Building Bazley's bound for ¹Σ⁺, ³Σ⁺ and ³Π in two electrons on charges 3/2, 1/2, 1/2 and 1/2 (line, R = 2.5 bohr)

Two electrons move in the continuum around fixed point charges: X(1), X(2), X(3) and X(4) lie on a line in that order, with spacing R, where R = 2.5. In atomic units Ĥ = h₁ + h₂ + 1/r₁₂, with h = −∇²/2 − (3/2)/r_X(1) − (1/2)/r_X(2) − (1/2)/r_X(3) − (1/2)/r_X(4). Energies omit the Coulomb energy among the centres, 2·(1/4)/2.5 + (3/4)/2.5 + (1/4)/5 + (3/4)/5 + (3/4)/7.5 = 0.8. The point group is C∞v, of whose rotations about the z axis only multiples of 45° are used to sort the states. In each of the sectors ¹Σ⁺ (totally symmetric), ³Σ⁺ and ³Π (transforming like x), the levels are E₀ ≤ E₁ ≤ …, with each multiplet counted once. Which configurations carry the lower bound on E₀?

Bounds are rounded outwards (lower ones down, upper ones up), and M's diagonal is rounded up with a margin. Gaps and percentages come from the printed numbers.

The states of h below −0.232 are counted by the eigenvalues above 1 of its Birman–Schwinger kernel. Expanding that in 1540 Sturmians, with a bound on the rest, shows that eigenvalue number 26 is at most 0.99, so there are only 25: 9×σ + 5×π + 2×δ + φ. Gaussian orbitals |i⟩ approximate those, and 4×σ + 2×π more, marked °, allow for correlation. Bounds on their residuals prove h ≥ Σ eᵢ|i⟩⟨i| − 0.232(1 − P), where P projects on all 33. These are the main ones used below, with their radius about the centre of charge, their mean inverse distance from each kind of centre (which shows where they sit) and their e:

orbital | √⟨r²⟩ | ⟨1/r_X(1)⟩ | ⟨1/r_X(2)⟩ | ⟨1/r_X(3)⟩ | ⟨1/r_X(4)⟩ | e
1σ | 2.66 | 1.48 | 0.42 | 0.21 | 0.14 | −1.4990
2σ | 2.37 | 0.38 | 0.68 | 0.50 | 0.25 | −0.8672
3σ | 3.89 | 0.28 | 0.39 | 0.52 | 0.46 | −0.6557
1π | 3.48 | 0.40 | 0.35 | 0.23 | 0.15 | −0.6081
4σ | 4.9 | 0.41 | 0.25 | 0.16 | 0.12 | −0.5235
2π | 4.5 | 0.25 | 0.27 | 0.29 | 0.22 | −0.4433
5σ | 5.1 | 0.24 | 0.29 | 0.36 | 0.37 | −0.4417
6σ | 5.5 | 0.24 | 0.28 | 0.23 | 0.25 | −0.3864
1δ | 5.3 | 0.22 | 0.23 | 0.19 | 0.14 | −0.3628
3π | 6.7 | 0.20 | 0.21 | 0.17 | 0.14 | −0.3290
4π | 6.3 | 0.20 | 0.19 | 0.20 | 0.20 | −0.3025
8σ | 8.5 | 0.20 | 0.15 | 0.12 | 0.10 | −0.2828
10σ° | 5.7 | 0.37 | 0.31 | 0.42 | 0.63 | −0.1976
6π° | 5.0 | 0.33 | 0.44 | 0.25 | 0.16 | −0.1618
13σ° | 5.2 | 1.13 | 0.30 | 0.19 | 0.18 | −0.0441

Without repulsion a configuration has its bare energy, the sum of its e. A state with an electron outside P is only known to lie above −1.4990 − 0.232 = −1.7310, a ceiling on every bound from these orbitals. Bazley's projection restores part of the repulsion: by Cauchy–Schwarz, 1/r₁₂ is at least the operator that is (Q r₁₂ Q)⁻¹ on a set Q of configurations and 0 elsewhere, so that replacement lowers every level. A bound is set either by an eigenvalue of the matrix inside Q or by something left outside. Q starts from the lowest configuration. Each later step adds the lowest one outside if that holds the bound down, and otherwise the one that gains most at that step. The first few give a certificate: with their bare energies D on a diagonal and a rounded matrix M ≥ Q r₁₂ Q, completing squares in D + M⁻¹ − x leaves as many negative ones as there are eigenvalues below x. That is done with the exact M⁻¹ and shown rounded, without terms under 0.0005, and rounding M and x can leave it a little below the table's row for the same configurations. The conclusions use each table's last row, and not these short certificates.

¹Σ⁺ has 13·14/2 (σ⊗σ) + 7·8/2 (π⊗π) + 2·3/2 (δ⊗δ) + 1·2/2 (φ⊗φ) = 123 configurations. From above, 256 correlated Gaussians give −2.2367, which leaves 0.7613 to recover from bare (1σ)².

added to Q | its bare energy | bound set by | E₀ ≥ | recovered
(1σ)² | −1.4990 − 1.4990 = −2.9980 | 1σ 2σ | −2.3662 | 83.0%
1σ 2σ | −1.4990 − 0.8672 = −2.3662 | Q's matrix | −2.3241 | 88.5%
1σ 4σ | −1.4990 − 0.5235 = −2.0225 | Q's matrix | −2.3159 | 89.6%
1σ 13σ° | −1.4990 − 0.0441 = −1.5431 | Q's matrix | −2.3077 | 90.7%
1σ 8σ | −1.4990 − 0.2828 = −1.7818 | Q's matrix | −2.3033 | 91.3%
1σ 10σ° | −1.4990 − 0.1976 = −1.6966 | Q's matrix | −2.3004 | 91.6%
1σ 6σ | −1.4990 − 0.3864 = −1.8854 | Q's matrix | −2.2983 | 91.9%
all 123 |  | Q's matrix | −2.2729 | 95.2%

For the first three, with x = −2.317:

rows of M | rows of M⁻¹, to four decimals | diagonal of D + M⁻¹ − x
1.480  −0.309  −0.363 | 0.7049  0.0593  0.0688 | 0.0239
−0.309  3.552  0.103 | 0.0593  0.2868  −0.0022 | 0.2376
−0.363  0.103  3.631 | 0.0688  −0.0022  0.2823 | 0.5768

The quadratic form is about 0.577(v₃ + 0.119v₁ − 0.004v₂)² + 0.238(v₂ + 0.251v₁)² + 0.0008v₁². Outside Q nothing is below 1σ 3σ at −2.1547, so E₀ ≥ −2.317, against the table's −2.3159.

³Σ⁺ has 13·12/2 (σ⊗σ) + 7·6/2 (π⊗π) + 2·1/2 (δ⊗δ) = 100 configurations. From above, 256 correlated Gaussians give −2.0953, which leaves 0.2709 to recover from bare 1σ 2σ.

added to Q | its bare energy | bound set by | E₀ ≥ | recovered
1σ 2σ | −1.4990 − 0.8672 = −2.3662 | 1σ 3σ | −2.1547 | 78.1%
1σ 3σ | −1.4990 − 0.6557 = −2.1547 | Q's matrix | −2.1046 | 96.6%
2σ 3σ | −0.8672 − 0.6557 = −1.5229 | Q's matrix | −2.1035 | 97.0%
2σ 4σ | −0.8672 − 0.5235 = −1.3907 | Q's matrix | −2.1027 | 97.3%
1σ 6σ | −1.4990 − 0.3864 = −1.8854 | Q's matrix | −2.1022 | 97.5%
2σ 13σ° | −0.8672 − 0.0441 = −0.9113 | Q's matrix | −2.1017 | 97.6%
2σ 5σ | −0.8672 − 0.4417 = −1.3089 | Q's matrix | −2.1013 | 97.8%
all 100 |  | Q's matrix | −2.0986 | 98.8%

For the first three, with x = −2.105:

rows of M | rows of M⁻¹, to four decimals | diagonal of D + M⁻¹ − x
3.74  −1.16  0.32 | 0.2878  0.0614  −0.0158 | 0.0266
−1.16  5.35  −0.35 | 0.0614  0.2010  0.0113 | 0.1513
0.32  −0.35  4.47 | −0.0158  0.0113  0.2257 | 0.8078

The quadratic form is about 0.808(v₃ − 0.020v₁ + 0.014v₂)² + 0.151(v₂ + 0.408v₁)² + 0.0012v₁². Outside Q nothing is below 1σ 4σ at −2.0225, so E₀ ≥ −2.105, against the table's −2.1035.

³Π has 13·7 (σ⊗π) + 7·2 (π⊗δ) + 2·1 (δ⊗φ) = 107 configurations. From above, 256 correlated Gaussians give −1.8138, which leaves 0.2933 to recover from bare 1σ 1π.

added to Q | its bare energy | bound set by | E₀ ≥ | recovered
1σ 1π | −1.4990 − 0.6081 = −2.1071 | 1σ 2π | −1.9423 | 56.2%
1σ 2π | −1.4990 − 0.4433 = −1.9423 | 1σ 3π | −1.8280 | 95.2%
1σ 3π | −1.4990 − 0.3290 = −1.8280 | Q's matrix | −1.8225 | 97.0%
1π 4σ | −0.6081 − 0.5235 = −1.1316 | Q's matrix | −1.8214 | 97.4%
1σ 6π° | −1.4990 − 0.1618 = −1.6608 | Q's matrix | −1.8207 | 97.6%
2σ 2π | −0.8672 − 0.4433 = −1.3105 | Q's matrix | −1.8202 | 97.8%
1π 1δ | −0.6081 − 0.3628 = −0.9709 | Q's matrix | −1.8199 | 97.9%
all 107 |  | Q's matrix | −1.8167 | 99.0%

For the first four, with x = −1.823:

rows of M | rows of M⁻¹, to four decimals | diagonal of D + M⁻¹ − x
3.34  −0.75  0.64  −0.37 | 0.3160  0.0405  −0.0266  0.0221 | 0.0319
−0.75  5.29  −0.86  −0.01 | 0.0405  0.1986  0.0233  0.0036 | 0.0793
0.64  −0.86  6.23  −0.07 | −0.0266  0.0233  0.1665  0.0004 | 0.1615
−0.37  −0.01  −0.07  5.23 | 0.0221  0.0036  0.0004  0.1928 | 0.8842

The quadratic form is about 0.884(v₄ + 0.025v₁ + 0.004v₂)² + 0.161(v₃ − 0.165v₁ + 0.144v₂)² + 0.0759(v₂ + 0.583v₁)² + 0.0012v₁². Outside Q nothing is below 1σ 4π at −1.8015, so E₀ ≥ −1.823, against the table's −1.8214. Ignoring everything outside Q, 1σ 1π alone, with its own ⟨r₁₂⟩, would give the false −2.1071 + 1/3.324 ≈ −1.806. Using only M's diagonal would give −1.808, which is 0.0058 above the upper bound.

Taking out of the full Q every configuration with an orbital of one symmetry lowers the bounds by:

orbitals | ¹Σ⁺ | ³Σ⁺ | ³Π
σ | 0.7251 (to bare (1σ)²) | 0.2676 (to bare 1σ 2σ) | 0.2904 (to bare 1σ 1π)
π | 0.0136 | 0.0008 | 0.2904 (to bare 1σ 1π)
δ | under 0.0001 | under 0.0001 | 0.0008
φ | under 0.0001 | unused | under 0.0001

The full bounds took 39 s. In the vector that attains each (uncertified), the slack comes from the projected repulsion and from replacing h by e. Those two parts reach from the unrounded bound up to that vector's own true energy, and so need not add up to the gap to the Gaussians' upper bound. That gap is also given relative to the ionization energy (the ion's ground energy, from a separate trial function, less this level's upper bound: −1.498 + 2.236 = 0.738 for ¹Σ⁺, −1.498 + 2.095 = 0.597 for ³Σ⁺, −1.498 + 1.813 = 0.315 for ³Π).

sector | leading weights | true − projected repulsion | ⟨h₁ + h₂⟩ − bare | gap
¹Σ⁺ | (1σ)² 0.855, 1σ 2σ 0.100, 1σ 4σ 0.026 | 0.6517 − 0.6098 = 0.0419 | 0.0071 | 0.0362 (4.9%)
³Σ⁺ | 1σ 2σ 0.829, 1σ 3σ 0.167, 1σ 6σ 0.0012 | 0.2313 − 0.2296 = 0.0017 | 0.0020 | 0.0033 (0.55%)
³Π | 1σ 1π 0.661, 1σ 2π 0.278, 1σ 3π 0.055 | 0.2278 − 0.2259 = 0.0019 | 0.0019 | 0.0029 (0.92%)